An image state outside a metal in a pressing field

The image charge is 1, and its plane lies β = 1 behind the wall, so v = 0.25/(z + 1). In atomic units H = −½ d²/dz² + V on the continuum z > 0, with a hard wall at 0 and V = −v + 0.0005z. Enclose E, the third level.

Bounds are rounded outwards (lower ones down, upper ones up), and coefficients so as to lower each tangent and raise the parabola. Gaps and percentages come from the printed numbers.

Near 0, v ≈ 0.25 − 0.25z, and far out v ≈ 0.25/z − 0.25/z². Since V ≥ −0.25/z, the Coulomb level with two nodes, n = 3, gives E ≥ −0.25²/(2·3²) = −1/288. V is convex in 1/z, so it lies above its tangent at z = 20, 0.01943 − 0.4268/z. Hence E ≥ 0.01943 − 0.4268²/(2·3²) ≥ 0.00931. V is concave in z², so it lies below the parabola −0.00157 + 0.000009899z² that touches at z = 35. Its frequency is ω = √0.000019798, so E ≤ −0.00157 + 5.5ω ≤ 0.02291.

Some values, each from the unrounded v:
z | z·v | V | tangent | parabola
0.9 | 0.118 | −0.131 | −0.455 | −0.00156
3 | 0.188 | −0.0610 | −0.123 | −0.00148
8 | 0.222 | −0.0238 | −0.0339 | −9.36e-4
20 | 0.238 | −0.00190 | −0.00191 | 0.00239
30 | 0.242 | 0.00694 | 0.00520 | 0.00734
50 | 0.245 | 0.0201 | 0.0109 | 0.0232
80 | 0.247 | 0.0369 | 0.0141 | 0.0618
200 | 0.249 | 0.0988 | 0.0173 | 0.394

Temple's E ≥ ⟨H⟩ − variance/(ρ − ⟨H⟩) needs a floor ρ under all but three levels. The tangent at z = 27, with n = 4, gives 0.02668 − 0.597²/(2·4²) ≥ 0.01554, which is below E. Counting nodes in a staircase below V gives ρ = 0.02417.

Lehmann's and Ritz's bounds from z (1 + αz)exp(−αz), with a geometric sequence of α chosen afresh in each row. The moments (uncertified) are Ritz's, and the variance is that of the mixture with the highest Temple bound. Gaps are relative to the last ⟨v⟩.
functions | first α | ratio | ⟨z⟩ | ⟨v⟩ | variance | lower | upper | gap/⟨v⟩ | seconds, given the α
3 | 0.12 | 1.3 | 35.1 | 0.0111 | 1.3e-5 | 0.0152 | 0.0173 | 0.18 | 0.02
4 | 0.1 | 1.2 | 32.2 | 0.0118 | 7.6e-6 | 0.01588 | 0.01665 | 0.065 | 0.02
5 | 0.08 | 1.2 | 31.1 | 0.0123 | 6.6e-6 | 0.01596 | 0.01653 | 0.048 | 0.03
7 | 0.1 | 1.2 | 30.7 | 0.0118 | 7.1e-7 | 0.016332 | 0.016369 | 0.0031 | 0.03
10 | 0.09 | 1.2 | 30.6 | 0.0119 | 5.3e-8 | 0.0163597 | 0.0163634 | 3.1e-4 | 0.05
14 | 0.1 | 1.2 | 30.6 | 0.0119 | 8.8e-10 | 0.01636310 | 0.01636322 | 1.0e-5 | 0.06
19 | 0.08 | 1.2 | 30.6 | 0.0119 | 2.4e-10 | 0.016363180 | 0.016363207 | 2.3e-6 | 0.2

So 0.016363180 ≤ E ≤ 0.016363207. Half of the variance comes from z < 33 with three functions, and from z < 81 with 19. Relative to ⟨v⟩, the earlier lower bounds fall short of the best upper one by 167% (Coulomb) and 59% (tangent).

Some low levels:
level | tangent | parabola | lower | upper
1 | −0.01925 | −0.0066 | −0.015308 | −0.015307
2 | 0.00046 | 0.01266 | 0.005609 | 0.005611
3 | 0.00931 | 0.02291 | 0.016363 | 0.016364
4 | 0.01554 | 0.03096 | 0.024530 | 0.024536